# Decoupling the two spins with squares of Cholesky vectors: 6 electrons in 5 orbitals of the molecule O=CS

The molecule CH₂OS (SMILES O=CS). Bond lengths in Å: C–S 1.76; C–H4 1.10. We keep 6 electrons in 5 localized RHF/def2-SVP orbitals, and freeze the other 26. Filled in the mean field: 1 = σ(C–S), 2 = σ(C–H4), 3 = p(S). Empty: 4 = σ*(C–S), 5 = σ*(C–H4). The exchange integrals (pq|pq) listed below are rounded up, to keep the repulsion positive.

H = Σ h_pq E_pq + ½ Σ (pq|rs) (E_pq E_rs − δ_qr E_ps), where E_pq = a†_p↑ a_q↑ + a†_p↓ a_q↓. It is defined by these rounded integrals, in units of 5 millihartree, with h_pq = h_qp and (pq|rs) = (qp|rs) = (rs|pq). Any others are zero.
h11 = −600, h22 = −549, h33 = −429, h44 = −417, h55 = −359, h12 = −35, h14 = −29, h15 = −5, h24 = −16, h25 = −48, h45 = −16
(11|11) = 130, (11|22) = 79, (11|33) = 81, (11|44) = 108, (11|55) = 78, (22|22) = 143, (22|33) = 49, (22|44) = 78, (22|55) = 128, (33|33) = 91, (33|44) = 76, (33|55) = 48, (44|44) = 102, (44|55) = 78, (55|55) = 125
(12|12) = 3, (13|13) = 7, (14|14) = 26, (15|15) = 4, (24|24) = 4, (25|25) = 31, (34|34) = 4, (45|45) = 5
(11|12) = 5, (11|14) = 10, (11|15) = −2, (11|24) = 6, (11|25) = 17, (11|45) = 1, (22|12) = 2, (22|14) = 21, (22|15) = 7, (22|24) = −2, (22|25) = 4, (22|45) = 1, (33|12) = 1, (33|14) = −11, (33|15) = −2, (33|24) = 4, (33|25) = 6, (33|45) = 2, (44|12) = 4, (44|14) = 12, (44|15) = −2, (44|24) = 4, (44|25) = 18, (44|45) = −1, (55|12) = 1, (55|14) = 22, (55|15) = 5, (55|24) = −2, (55|25) = 1
(12|14) = 2, (12|15) = 2, (12|24) = 3, (12|25) = 3, (12|45) = 2, (13|34) = −4, (14|15) = 1, (14|25) = 9, (14|45) = −2, (15|24) = 2, (15|25) = −2, (15|45) = 3, (24|25) = 2, (24|45) = 3, (25|45) = −3

Proved bounds are rounded outwards, and the gaps between them come from the printed numbers. Means, estimates and other approximate numbers below are rounded one at a time, so a list of them can miss its exact total in the last digit, and one that shows as zero may just be small. The bounds and gains that are used to compare choices come from unrounded coefficients, so a proof with rounded ones can differ from them. Choices that are combined are tuned again together, so their gains do not simply add.

The aim is to bound the lowest energy E of 6 electrons from below. Every level has a state with three electrons of each spin. One spin then has 10 states, against 100 for both together. So the plan is to pay for the repulsion between opposite spins with squares, and to solve what is left for each spin exactly.

## A trial state

H is small enough to diagonalize numerically, so we use the ground state and its energy to choose a short trial state, allowing up to seven configurations and 26 determinants in all. For an upper bound, mix these configurations, where |↑↓202⟩ means a†_1↑ a†_2↓ a†_3↑ a†_3↓ a†_5↑ a†_5↓ acting on the vacuum, and so on:
φ1 = |22200⟩
φ2 = |20202⟩
φ3 = |02220⟩
φ4 = |↑↑2↓↓⟩ + |↑↓2↑↓⟩ − 2|↑↓2↓↑⟩ − 2|↓↑2↑↓⟩ + |↓↑2↓↑⟩ + |↓↓2↑↑⟩
φ5 = |↑↓202⟩ − |↓↑202⟩
φ6 = |22020⟩
φ7 = |00222⟩
The determinant |22200⟩ has the energy −2·600 − 2·549 − 2·429 + 130 + 143 + 91 + 4·79 + 4·81 + 4·49 − 2·3 − 2·7 = −1976. By the Slater–Condon rules, the lower triangle of ⟨φi|H + 1976|φj⟩ is
φ1: 0
φ2: 31, 352
φ3: 26, 0, 318
φ4: −54, −42, −42, 4254
φ5: 4, −48, 0, −72, 742
φ6: 4, 0, 7, 0, 0, 213
φ7: 0, 26, 31, −54, 0, 0, 674
Take ψ = 100 φ1 − 9 φ2 − 8 φ3 + φ4 − φ5 − 2 φ6 + φ7. Then ⟨ψ|H + 1976|ψ⟩ = −55354 and ⟨ψ|ψ⟩ = 10164, so E ≤ −1976 − 55354/10164 ≤ −1981.44.

## The repulsion between the spins

For one spin, let δn1 be the occupation of orbital 1 less its value in φ1, let T12 = a†_1 a_2 + a†_2 a_1, and so on, and let X_pq be δn_p for p = q and T_pq for p < q. Then
H = −782 + H↑ + H↓ + C, with C = Σ (pq|rs) X_pq↑ X_rs↓.
Here H↑ has all the terms that act only on up electrons, along with the mean field of the down electrons in φ1, and likewise H↓. Eliminate δn5, since the δn add up to zero, and factorize C by Cholesky's method, each time taking the largest remaining diagonal element among the T that excite φ1. With the vectors rounded, and their weights lowered to keep the rest positive,
C = 30.7 L1↑ L1↓ + 23.2 L2↑ L2↓ + 3.9 L3↑ L3↓ + 3.8 L4↑ L4↓ + 2.6 L5↑ L5↓ + C′
L1 = T25 + 0.52 δn1 + 0.1 δn2 + 0.16 δn3 + 0.55 δn4 + 0.1 T12 + 0.29 T14 − 0.06 T15 + 0.06 T24 − 0.1 T45
L2 = T14 − 0.71 δn1 − 0.08 δn2 − 1.47 δn3 − 0.64 δn4 + 0.05 T12 + 0.07 T15 − 0.02 T24 − 0.05 T45
L3 = T34 − T13
L4 = T24 + 1.73 δn1 − 0.06 δn2 + 1.29 δn3 + 1.21 δn4 + 0.73 T12 − 0.02 T14 + 0.55 T15 + 0.04 T25 + 0.81 T45
L5 = T15 − 3.24 δn1 + 0.93 δn2 − 2.67 δn3 − 2.85 δn4 + 0.22 T12 − 0.02 T14 + 0.02 T24 − 0.09 T25 + 0.46 T45
Exact elimination shows that the matrix of C′ is positive too, so C′ is a sum of more such terms.

## The plain squares

The square (L↑ + L↓)² shows that L↑ L↓ ≥ −½ L↑² − ½ L↓². Using this for every term cancels the repulsion within each spin too, and leaves each spin the one-electron operator
F = −631.5 − 105 δn1 − 97.5 δn2 − 38 δn3 + 36.5 δn4 + 66.5 δn5 − 21.5 T12 − T14 − T15 − 0.5 T24 + T25 − 9 T45
Its lowest eigenvalue, rounded down and checked in exact arithmetic, gives Onsager's bound, E ≥ −782 − 2·631.53 = −2045.06, which is about 63.62 below the upper bound. In φ1, each T_ia from a filled to an empty orbital has ⟨T_ia²⟩ = 1, so these squares have the mean Σ (ia|ia) = 26 + 4 + 4 + 31 + 4 = 69.

## Squares that nearly vanish

Let A be the anti-Hermitian partner of L, with a†_i a_a − a†_a a_i in place of each such T_ia, and no other terms. Then L + A annihilates φ1. For any w > 0 and any y,
w |L↑ + y A↑ + L↓/4w|² = ½ L↑ L↓ + w |L↑ + y A↑|² + L↓²/16w,
where |B|² = B†B, and the same square with the spins exchanged pays for the other half. The plain square has w = ¼ and y = 0. With y near 1, a larger w lowers φ1 less, but lowers the state that L excites more. Suppose that L has the weight K, and that the state excited by its first T lies Δ above φ1 in F. If nothing else mattered, the best values would be w = √(Δ² + K²)/4K and y = Δ/√(Δ² + K²), and would raise the bound by K + Δ − √(Δ² + K²).

That estimate takes each vector alone, and ignores all other states and terms. The last column is what each really adds to those above it, with every w and y tuned (computed, not proved).

| vector | K | Δ | estimated w | estimated gain | computed gain |
| --- | --- | --- | --- | --- | --- |
| L1 | 30.7 | 164 | 1.4 | 27.85 | 29.37 |
| L2 | 23.2 | 141.5 | 1.5 | 21.31 | 19.68 |
| L3 | 3.9 | 74.5 | 4.8 | 3.80 | 2.95 |
| L4 | 3.8 | 134 | 8.8 | 3.75 | 4.75 |
| L5 | 2.6 | 171.5 | 16.5 | 2.58 | 2.38 |

Treat L1, L2, L3, L4 and L5, and keep the plain squares for the rest. Each spin is then left with the matrix F − Σ K (w |L + y A|² + L²/16w − ½ L²). Rounding can spoil the best w and y, so for a proof we tune them three times, with different safety margins, and keep the best rounded set.
Tuning gives (w, y) = (1.04, 0.92) for L1, (w, y) = (0.93, 0.97) for L2, (w, y) = (1.6, 0.92) for L3, (w, y) = (1.66, 1.06) for L4 and (w, y) = (0.97, 1.01) for L5. With one spin's occupations written in a row, the lowest diagonal elements of its matrix are then about
11100: −601.7, 11010: −581.9, 10110: −561.9, 01110: −571.3, 11001: −564.9, 10101: −566.6, 10011: −563.9, 01011: −564.8
Its lowest eigenvector has a weight of about 0.99 on the mean field, and its lowest eigenvalue is at least −601.98. So E ≥ −782 − 2·601.98 = −1985.96.

The lower bound is at most 4.52 below the upper bound. Evaluating each nonnegative part in ψ shows where that slack lies.

| part | slack |
| --- | --- |
| the squares for L1 | 0.44 |
| the squares for L2 | 0.69 |
| the squares for L3 | 0.35 |
| the squares for L4 | 0.48 |
| the squares for L5 | 0.42 |
| the plain squares for the rest of C | 1.04 |
| each spin's matrix, above its lowest eigenvalue | 1.10 |

We also tried measuring each X in the squares from a new centre, found by a numerical search. A proof with the new centres raises the bound by only about 0.34, so keep the simpler one.

## Result

So −1985.96 ≤ E ≤ −1981.44 is proved for this Hamiltonian. The window is 4.52 wide (about 23 millihartree), against the 5.44 by which the upper bound lies below the mean-field determinant. Diagonalizing in floating point gives E ≈ −1981.63, which isn't part of the proof.

# The same method for 6 electrons in 5 orbitals of the molecule O=CS with its C–H4 bond stretched to 1.85 Å

The molecule CH₂OS (SMILES O=CS), with its C–H4 bond stretched from 1.10 to 1.85 Å. Bond lengths in Å: C–S 1.76. We keep 6 electrons in 5 localized RHF/def2-SVP orbitals, and freeze the other 26. Filled in the mean field: 1 = σ(C–S), 2 = σ(C–H4), 3 = p(S). Empty: 4 = σ*(C–S), 5 = σ*(C–H4). The exchange integrals (pq|pq) listed below are rounded up, to keep the repulsion positive.

H = Σ h_pq E_pq + ½ Σ (pq|rs) (E_pq E_rs − δ_qr E_ps), where E_pq = a†_p↑ a_q↑ + a†_p↓ a_q↓. It is defined by these rounded integrals, in units of 5 millihartree, with h_pq = h_qp and (pq|rs) = (qp|rs) = (rs|pq). Any others are zero.
h11 = −588, h22 = −421, h33 = −421, h44 = −398, h55 = −358, h12 = −17, h14 = −23, h15 = 2, h24 = −19, h25 = −58, h45 = −14
(11|11) = 131, (11|22) = 69, (11|33) = 80, (11|44) = 108, (11|55) = 72, (22|22) = 99, (22|33) = 45, (22|44) = 64, (22|55) = 96, (33|33) = 91, (33|44) = 77, (33|55) = 45, (44|44) = 100, (44|55) = 68, (55|55) = 101
(12|12) = 5, (13|13) = 6, (14|14) = 25, (15|15) = 5, (23|23) = 1, (24|24) = 4, (25|25) = 31, (34|34) = 5, (45|45) = 5
(11|14) = 14, (11|15) = −5, (11|24) = 7, (11|25) = 21, (11|45) = −2, (22|12) = 7, (22|14) = 14, (22|15) = 7, (22|24) = −4, (22|25) = 2, (22|45) = 2, (33|12) = −3, (33|14) = −11, (33|15) = −4, (33|24) = 7, (33|25) = 8, (33|45) = 1, (44|14) = 10, (44|15) = −4, (44|24) = 6, (44|25) = 19, (44|45) = −3, (55|12) = 6, (55|14) = 17, (55|15) = 5, (55|24) = −4, (55|25) = 4, (55|45) = −1
(12|14) = 5, (12|15) = 4, (12|25) = 4, (12|45) = 1, (13|23) = −1, (13|34) = −3, (14|15) = 1, (14|24) = −2, (14|25) = 9, (14|45) = −4, (15|45) = 2, (23|34) = 1, (24|25) = 3, (24|45) = 2, (25|45) = −5

The aim is to bound the lowest energy E of 6 electrons from below. Every level has a state with three electrons of each spin. One spin then has 10 states, against 100 for both together.

## A trial state

H is small enough to diagonalize numerically, so we use the ground state and its energy to choose a short trial state, allowing up to seven configurations and 26 determinants in all. For an upper bound, mix these configurations, where |202↑↓⟩ means a†_1↑ a†_1↓ a†_3↑ a†_3↓ a†_4↑ a†_5↓ acting on the vacuum, and so on:
φ1 = |22200⟩
φ2 = |20202⟩
φ3 = |02220⟩
φ4 = |↑↑2↓↓⟩ − |↑↓2↓↑⟩ − |↓↑2↑↓⟩ + |↓↓2↑↑⟩
φ5 = |202↑↓⟩ − |202↓↑⟩
φ6 = |00222⟩
φ7 = |22020⟩
The determinant |22200⟩ has the energy −2·588 − 2·421 − 2·421 + 131 + 99 + 91 + 4·69 + 4·80 + 4·45 − 2·5 − 2·6 − 2·1 = −1787. By the Slater–Condon rules, the lower triangle of ⟨φi|H + 1787|φj⟩ is
φ1: 0
φ2: 31, 142
φ3: 25, 0, 321
φ4: −36, −34, −34, 1106
φ5: 6, −36, 0, −24, 370
φ6: 0, 25, 31, −36, −2, 465
φ7: 5, 0, 6, 0, 0, 0, 199
Take ψ = 100 φ1 − 21 φ2 − 7 φ3 + 2 φ4 − 3 φ5 + 2 φ6 − 2 φ7. Then ⟨ψ|H + 1787|ψ⟩ = −99943 and ⟨ψ|ψ⟩ = 10532, so E ≤ −1787 − 99943/10532 ≤ −1796.48.

## The repulsion between the spins

For one spin, let δn1 be the occupation of orbital 1 less its value in φ1, let T12 = a†_1 a_2 + a†_2 a_1, and so on, and let X_pq be δn_p for p = q and T_pq for p < q. Then
H = −709 + H↑ + H↓ + C, with C = Σ (pq|rs) X_pq↑ X_rs↓.
Eliminate δn5, since the δn add up to zero, and factorize C by Cholesky's method, each time taking the largest remaining diagonal element among the T that excite φ1. With the vectors rounded, and their weights lowered to keep the rest positive,
C = 30.7 L1↑ L1↓ + 22.2 L2↑ L2↓ + 4.9 L3↑ L3↓ + 4.9 L4↑ L4↓ + 3.2 L5↑ L5↓ + C′
L1 = T25 + 0.55 δn1 − 0.06 δn2 + 0.13 δn3 + 0.48 δn4 + 0.13 T12 + 0.29 T14 + 0.1 T24 − 0.16 T45
L2 = T14 − 0.35 δn1 − 0.11 δn2 − 1.3 δn3 − 0.5 δn4 + 0.17 T12 + 0.04 T15 − 0.13 T24 − 0.11 T45
L3 = T34 − 0.6 T13 + 0.2 T23
L4 = T15 − 1.95 δn1 + 0.42 δn2 − 1.58 δn3 − 1.72 δn4 + 0.78 T12 + 0.02 T14 + 0.02 T24 + 0.42 T45
L5 = T24 + 2.56 δn1 − 0.05 δn2 + 2.11 δn3 + 2.19 δn4 + 0.01 T15 − 0.02 T25 + 0.64 T45
Exact elimination shows that the matrix of C′ is positive too, so C′ is a sum of more such terms.

## The plain squares

The square (L↑ + L↓)² shows that L↑ L↓ ≥ −½ L↑² − ½ L↓². Using this for every term cancels the repulsion within each spin too, and leaves each spin the one-electron operator
F = −574 − 114 δn1 − 65 δn2 − 40.5 δn3 + 30.5 δn4 − 3 δn5 − 11 T12 − 0.5 T14 − 2 T15 − 0.5 T24 − 2 T25 − 12 T45
Its lowest eigenvalue, rounded down and checked in exact arithmetic, gives Onsager's bound, E ≥ −709 − 2·574.1 = −1857.2, which is about 60.72 below the upper bound. In φ1, each T_ia from a filled to an empty orbital has ⟨T_ia²⟩ = 1, so these squares have the mean Σ (ia|ia) = 25 + 5 + 4 + 31 + 5 = 70.

## Squares that nearly vanish

The last column is what each really adds to those above it, with every w and y tuned (computed, not proved).

| vector | K | Δ | estimated w | estimated gain | computed gain |
| --- | --- | --- | --- | --- | --- |
| L1 | 30.7 | 62 | 0.6 | 23.52 | 23.16 |
| L2 | 22.2 | 144.5 | 1.6 | 20.50 | 18.37 |
| L3 | 4.9 | 71 | 3.6 | 4.73 | 4.16 |
| L4 | 4.9 | 111 | 5.7 | 4.79 | 1.86 |
| L5 | 3.2 | 95.5 | 7.5 | 3.15 | 3.78 |

Treat L1, L2, L3, L4 and L5, and keep the plain squares for the rest.
Tuning gives (w, y) = (0.48, 0.82) for L1, (w, y) = (0.67, 0.99) for L2, (w, y) = (1.24, 0.97) for L3, (w, y) = (0.5, 0.74) for L4 and (w, y) = (0.57, 1.27) for L5. With one spin's occupations written in a row, the lowest diagonal elements of its matrix are then about
11100: −547.9, 11010: −518.0, 10110: −495.0, 11001: −541.3, 10101: −538.8, 01101: −475.4, 10011: −516.8, 01011: −486.2
Its lowest eigenvector has a weight of about 0.90 on the mean field, and its lowest eigenvalue is at least −548.45. So E ≥ −709 − 2·548.45 = −1805.9.

The lower bound is at most 9.42 below the upper bound.

| part | slack |
| --- | --- |
| the squares for L1 | 0.74 |
| the squares for L2 | 1.92 |
| the squares for L3 | 0.39 |
| the squares for L4 | 1.72 |
| the squares for L5 | 1.15 |
| the plain squares for the rest of C | 1.48 |
| each spin's matrix, above its lowest eigenvalue | 2.01 |
| rounding of the total and of the rows above | 0.01 |

## Recentring

Each spin can now move away from the mean field without paying for the repulsion between the two spins' displacements. To make it pay, measure each X from a new centre x. Then
C = Σ (pq|rs) [(X↑ − x)_pq (X↓ − x)_rs + x_pq (X↑ + X↓ − x)_rs].
Treat the first term as before, with the same A, and give each spin its own linear term and half of the constant. The best centres are the means of the X in the lowest state, or mixture of states, that results.

In the present eigenvector, the largest means are about −0.10 for δn2, 0.15 for T24 and 0.58 for T25. A numerical search leads to the centres −0.01 for δn1, −0.07 for δn2, −0.04 for δn3, 0.02 for δn4, 0.1 for δn5, 0.03 for T12, −0.03 for T14, −0.01 for T15, 0.02 for T24, 0.04 for T25 and 0.06 for T45.
Tuning gives (w, y) = (0.5, 0.82) for L1, (w, y) = (0.75, 0.99) for L2, (w, y) = (1.43, 0.97) for L3, (w, y) = (0.56, 0.94) for L4 and (w, y) = (0.51, 1.04) for L5. With one spin's occupations written in a row, the lowest diagonal elements of its matrix are then about
11100: −547.4, 11010: −519.9, 10110: −495.0, 11001: −538.3, 10101: −539.7, 10011: −517.8, 01011: −496.1, 00111: −483.2
Its lowest eigenvector has a weight of about 1.00 on the mean field, and its lowest eigenvalue is at least −547.65. So E ≥ −709 − 2·547.65 = −1804.3.

The lower bound is at most 7.82 below the upper bound.

| part | slack |
| --- | --- |
| the squares for L1 | 0.69 |
| the squares for L2 | 1.58 |
| the squares for L3 | 0.33 |
| the squares for L4 | 1.38 |
| the squares for L5 | 0.96 |
| the plain squares for the rest of C | 1.59 |
| each spin's matrix, above its lowest eigenvalue | 1.29 |

## Result

So −1804.30 ≤ E ≤ −1796.48 is proved for this Hamiltonian. The window is 7.82 wide (about 39 millihartree), against the 9.48 by which the upper bound lies below the mean-field determinant. Diagonalizing in floating point gives E ≈ −1796.84, which isn't part of the proof.

# The same method for 6 electrons in 5 orbitals of the molecule O=CS with its C–H4 bond stretched to 2.75 Å

The molecule CH₂OS (SMILES O=CS), with its C–H4 bond stretched from 1.10 to 2.75 Å. Bond lengths in Å: O–C 1.19; C–S 1.76. We keep 6 electrons in 5 localized RHF/def2-SVP orbitals, and freeze the other 26. Filled in the mean field: 1 = σ(C–S), 2 = σ(C–H4), 3 = p(S). Empty: 4 = σ*(C–S), 5 = σ*(O–C–H4). The exchange integrals (pq|pq) listed below are rounded up, to keep the repulsion positive.

H = Σ h_pq E_pq + ½ Σ (pq|rs) (E_pq E_rs − δ_qr E_ps), where E_pq = a†_p↑ a_q↑ + a†_p↓ a_q↓. It is defined by these rounded integrals, in millihartree, with h_pq = h_qp and (pq|rs) = (qp|rs) = (rs|pq). Any others are zero.
h11 = −2819, h22 = −1770, h33 = −2076, h44 = −1927, h55 = −1651, h12 = 182, h14 = −116, h15 = 3, h24 = −130, h25 = 321, h45 = 24
(11|11) = 623, (11|22) = 326, (11|33) = 377, (11|44) = 510, (11|55) = 357, (22|22) = 363, (22|33) = 220, (22|44) = 286, (22|55) = 367, (33|33) = 456, (33|44) = 388, (33|55) = 213, (44|44) = 479, (44|55) = 312, (55|55) = 433
(12|12) = 49, (13|13) = 26, (14|14) = 112, (15|15) = 31, (23|23) = 6, (24|24) = 33, (25|25) = 142, (34|34) = 22, (35|35) = 2, (45|45) = 29
(11|12) = −50, (11|14) = 92, (11|15) = 4, (11|24) = 35, (11|25) = −128, (11|45) = 38, (22|12) = 27, (22|14) = 38, (22|15) = −12, (22|24) = −26, (22|25) = 12, (22|45) = −11, (33|12) = −57, (33|14) = −42, (33|15) = 12, (33|24) = 58, (33|25) = −54, (33|45) = 12, (44|12) = −52, (44|14) = 44, (44|15) = 11, (44|24) = 39, (44|25) = −97, (44|45) = 34, (55|12) = 33, (55|14) = 75, (55|15) = −22, (55|24) = −34, (55|25) = −36, (55|45) = 14
(12|14) = 20, (12|15) = −30, (12|24) = −17, (12|25) = 7, (12|45) = −16, (13|23) = −9, (13|34) = −14, (13|35) = 1, (14|15) = −8, (14|24) = −27, (14|25) = −46, (14|45) = 22, (15|24) = −4, (15|25) = 24, (15|45) = 8, (23|34) = 9, (23|35) = −1, (24|25) = −24, (24|45) = −3, (25|45) = −43

The aim is to bound the lowest energy E of 6 electrons from below. Every level has a state with three electrons of each spin. One spin then has 10 states, against 100 for both together.

## A trial state

H is small enough to diagonalize numerically, so we use the ground state and its energy to choose a short trial state, allowing up to seven configurations and 26 determinants in all. For an upper bound, mix these configurations, where |202↑↓⟩ means a†_1↑ a†_1↓ a†_3↑ a†_3↓ a†_4↑ a†_5↓ acting on the vacuum, and so on:
φ1 = |22200⟩
φ2 = |20202⟩
φ3 = |202↑↓⟩ − |202↓↑⟩
φ4 = |02220⟩
φ5 = |↑↓202⟩ − |↓↑202⟩
φ6 = |↑↑2↓↓⟩ + |↑↓2↑↓⟩ − 2|↑↓2↓↑⟩ − 2|↓↑2↑↓⟩ + |↓↑2↓↑⟩ + |↓↓2↑↑⟩
φ7 = |20220⟩
The determinant |22200⟩ has the energy −2·2819 − 2·1770 − 2·2076 + 623 + 363 + 456 + 4·326 + 4·377 + 4·220 − 2·49 − 2·26 − 2·6 = −8358. By the Slater–Condon rules, the lower triangle of ⟨φi|H + 8358|φj⟩ is
φ1: 0
φ2: 142, 448
φ3: −48, 292, 1270
φ4: 112, 0, 0, 1564
φ5: −48, 138, −56, 0, 1728
φ6: 276, 180, 210, 180, 678, 13140
φ7: 33, 29, 332, 49, 0, −96, 1052
Take ψ = 50 φ1 − 17 φ2 + 6 φ3 − 3 φ4 + 3 φ5 − φ6 − 3 φ7. Then ⟨ψ|H + 8358|ψ⟩ = −212008 and ⟨ψ|ψ⟩ = 2909, so E ≤ −8358 − 212008/2909 ≤ −8430.8.

## The repulsion between the spins

For one spin, let δn1 be the occupation of orbital 1 less its value in φ1, let T12 = a†_1 a_2 + a†_2 a_1, and so on, and let X_pq be δn_p for p = q and T_pq for p < q. Then
H = −3288 + H↑ + H↓ + C, with C = Σ (pq|rs) X_pq↑ X_rs↓.
Eliminate δn5, since the δn add up to zero, and factorize C by Cholesky's method, each time taking the largest remaining diagonal element among the T that excite φ1. Stop when that element is 2 millihartree or less. With the vectors rounded, and their weights lowered to keep the rest positive,
C = 141 L1↑ L1↓ + 96 L2↑ L2↓ + 26 L3↑ L3↓ + 21 L4↑ L4↓ + 16 L5↑ L5↓ + C′
L1 = T25 − 0.65 δn1 + 0.34 δn2 − 0.13 δn3 − 0.43 δn4 + 0.05 T12 − 0.32 T14 + 0.17 T15 − 0.17 T24 − 0.3 T45
L2 = T14 − 0.13 δn1 − 0.22 δn2 − 1.26 δn3 − 0.52 δn4 + 0.23 T12 − 0.36 T24 − 0.01 T25 + 0.09 T45
L3 = T15 + 1.54 δn1 + 0.07 δn2 + 1.38 δn3 + 1.61 δn4 − 1.16 T12 − 0.01 T14 + 0.56 T45
L4 = T34 − 0.64 T13 + 0.41 T23
L5 = T24 + 2.97 δn1 + 0.52 δn2 + 2.75 δn3 + 2.71 δn4 − 0.48 T12 − 0.01 T14 − 0.02 T25 − 0.43 T45
Exact elimination shows that the matrix of C′ is positive too, so C′ is a sum of more such terms.

## The plain squares

The square (L↑ + L↓)² shows that L↑ L↓ ≥ −½ L↑² − ½ L↓². Using this for every term cancels the repulsion within each spin too, and leaves each spin the one-electron operator
F = −2706 − 587.5 δn1 − 248.5 δn2 − 226 δn3 + 103.5 δn4 − 95.5 δn5 + 39.5 T12 + 3.5 T14 + 5 T15 + 4.5 T24 + 10 T25 + 94 T45
Its lowest eigenvalue, rounded down and checked in exact arithmetic, gives Onsager's bound, E ≥ −3288 − 2·2706.8 = −8701.6, which is about 270.8 below the upper bound. In φ1, each T_ia from a filled to an empty orbital has ⟨T_ia²⟩ = 1, so these squares have the mean Σ (ia|ia) = 112 + 31 + 33 + 142 + 22 + 2 = 342.

## Squares that nearly vanish

The last column is what each really adds to those above it, with every w and y tuned (computed, not proved).

| vector | K | Δ | estimated w | estimated gain | computed gain |
| --- | --- | --- | --- | --- | --- |
| L1 | 141 | 153 | 0.4 | 85.9 | 76.6 |
| L2 | 96 | 691 | 1.8 | 89.4 | 80.5 |
| L3 | 26 | 492 | 4.7 | 25.3 | 2.5 |
| L4 | 21 | 329.5 | 3.9 | 20.3 | 12.5 |
| L5 | 16 | 352 | 5.5 | 15.6 | 17.9 |

Treat L1, L2, L3, L4 and L5, and keep the plain squares for the rest.
Tuning gives (w, y) = (0.28, 0.49) for L1, (w, y) = (0.58, 0.98) for L2, (w, y) = (0.31, 0.54) for L3, (w, y) = (0.66, 0.91) for L4 and (w, y) = (0.36, 1.37) for L5. With one spin's occupations written in a row, the lowest diagonal elements of its matrix are then about
11100: −2611, 11010: −2396, 10110: −2407, 01110: −2179, 11001: −2562, 10101: −2557, 01101: −2218, 10011: −2387
Its lowest eigenvector has a weight of about 0.05 on the mean field, and its lowest eigenvalue is at least −2612. So E ≥ −3288 − 2·2612 = −8512.

The lower bound is at most 81.2 below the upper bound.

| part | slack |
| --- | --- |
| the squares for L1 | 15.3 |
| the squares for L2 | 15.7 |
| the squares for L3 | 15.0 |
| the squares for L4 | 4.5 |
| the squares for L5 | 9.5 |
| the plain squares for the rest of C | 15.0 |
| each spin's matrix, above its lowest eigenvalue | 6.1 |
| rounding of the total and of the rows above | 0.1 |

## Recentring

Each spin can now move away from the mean field without paying for the repulsion between the two spins' displacements. To make it pay, measure each X from a new centre x.

In the present eigenvector, the largest means are about −0.94 for δn2, 0.75 for δn5 and −0.77 for T45. A numerical search leads to the centres −0.26 for δn2, −0.05 for δn3, 0.06 for δn4, 0.25 for δn5, −0.04 for T12, −0.04 for T14, 0.03 for T15, −0.01 for T24, −0.02 for T25 and −0.25 for T45.
Tuning gives (w, y) = (0.3, 0.53) for L1, (w, y) = (0.7, 1) for L2, (w, y) = (0.41, 0.97) for L3, (w, y) = (0.85, 0.97) for L4 and (w, y) = (0.3, 0.78) for L5. With one spin's occupations written in a row, the lowest diagonal elements of its matrix are then about
11100: −2605, 11010: −2401, 10110: −2396, 01110: −2235, 11001: −2547, 10101: −2549, 01101: −2233, 10011: −2382
Its lowest eigenvector has a weight of about 0.02 on the mean field, and its lowest eigenvalue is at least −2605.8. So E ≥ −3288 − 2·2605.8 = −8499.6.

The lower bound is at most 68.8 below the upper bound.

| part | slack |
| --- | --- |
| the squares for L1 | 11.9 |
| the squares for L2 | 12.6 |
| the squares for L3 | 10.5 |
| the squares for L4 | 3.6 |
| the squares for L5 | 8.7 |
| the plain squares for the rest of C | 15.5 |
| each spin's matrix, above its lowest eigenvalue | 6.0 |

## Result

So −8499.6 ≤ E ≤ −8430.8 is proved for this Hamiltonian. The window is 68.8 millihartree wide, against the 72.8 by which the upper bound lies below the mean-field determinant. Diagonalizing in floating point gives E ≈ −8436.0, which isn't part of the proof.